A strict-correlation bound on the ground state of three electrons hopping on 6 sites of a square lattice

A finite lattice model has three spin-½ electrons, at most two per site. The sites are A (0,0), B (1,0), C (2,0), D (1,1), E (2,1), F (1,2):

  A B C
    D E
    F

The Coulomb pair energy 60/r is rounded to w = 60, 42, 30, 27 at squared distances r² = 1, 2, 4, 5. A pair on one site has w = 90. With n_i counting the particles on site i, the Hamiltonian is Ĥ = T + W, where W is the total repulsion and T hops with amplitude −t = −15 along the bonds AB, BC, BD, CE, DE, DF. E₀ is its lowest eigenvalue.

Bounds are rounded outwards (lower ones down, upper ones up). Gaps come from the printed numbers.

The pair energies are
   A  B  C  D  E  F
A 90 60 30 42 27 27
B    90 60 60 42 30
C       90 42 60 27
D          90 60 60
E             90 42
F                90

Upper bounds. Without hopping, the best configuration (list of occupied sites) is ACF, with repulsion 30 + 27 + 27 = 84, so E₀ ≤ 84. A trial vector from diagonalizing 90 states of least |S_z| gives E₀ ≤ 50.86, with ⟨n⟩ = A 0.72, B 0.35, C 0.57, D 0.23, E 0.32, F 0.82 (rounding makes them total 3.01). Gaps are relative to the 33.14 that hopping gains.

Lower bounds. For any potential u, Ĥ = (T + Σ u_i n_i) + (W − Σ u_i n_i). The first part describes free fermions, and is at least the sum of its lowest filled levels, which are rounded down here. The second is classical, and is at least its minimum over the 50 configurations.
1. Take u = 0. The filled levels sum to −2·33.71 − 12.03 = −79.45. The classical minimum is 84, at ACF. So E₀ ≥ 4.55 (gap 140%).
2. Take the mean field of the trial occupations, Σ_{j≠i} w_ij ⟨n_j⟩ + 45⟨n_i⟩, rounded and shifted: u = (2, 36, 10, 45, 22, 0). The filled levels sum to −2·11.79 − 3.63 = −27.21. The classical minimum is 114 − 58 = 56, at BEF. So E₀ ≥ 28.79 (gap 67%).
3. Maximize over u, which is Kohn–Sham theory with the strictly correlated functional, and round: u = (0, 25, 6, 30, 11, 0). The filled levels sum to −2·18.64 − 5.55 = −42.83. The classical minimum is 114 − 36 = 78, at ACD (tied with ACF and BEF). So E₀ ≥ 35.17 (gap 47%).

Before u is rounded, mixtures of the free ground states and of the classical minima share one density, A 0.58, B 0.42, C 0.58, D 0.33, E 0.42, F 0.67 (uncertified). The determinant of the filled levels is itself a trial state, with energy at most 63.2. The gap of 15.69 has two sources: the trial vector lies 6.78 above step 3's sum of levels and 8.91 above its classical minimum. Eight of the vector's likeliest configurations are
configuration | repulsion W | Σu | W − Σu above its minimum | probability
ACF | 30 + 27 + 27 = 84 | 6 | 0 | 0.306
AEF | 27 + 27 + 42 = 96 | 11 | 7 | 0.151
BCF | 60 + 30 + 27 = 117 | 31 | 8 | 0.101
ACD | 30 + 42 + 42 = 114 | 36 | 0 | 0.071
BEF | 42 + 30 + 42 = 114 | 36 | 0 | 0.069
ABF | 60 + 27 + 30 = 117 | 25 | 14 | 0.064
ADE | 42 + 27 + 60 = 129 | 41 | 10 | 0.035
ADF | 42 + 27 + 60 = 129 | 30 | 21 | 0.029

Changing the hopping, with u optimized anew and each gap relative to that hopping's gain:
t | E₀ ≥, with u = 0 | E₀ ≥, best u | E₀ ≤ | gap
1 | 78.7 | 83.667 | 83.824 | 89%
3 | 68.1 | 81.08 | 82.44 | 87%
10 | 31.0 | 57.85 | 68.18 | 65%
15 | 4.5 | 35.17 | 50.86 | 47%
30 | −74.9 | −39.48 | −17.39 | 22%
100 | −445.6 | −401.92 | −379.71 | 4.8%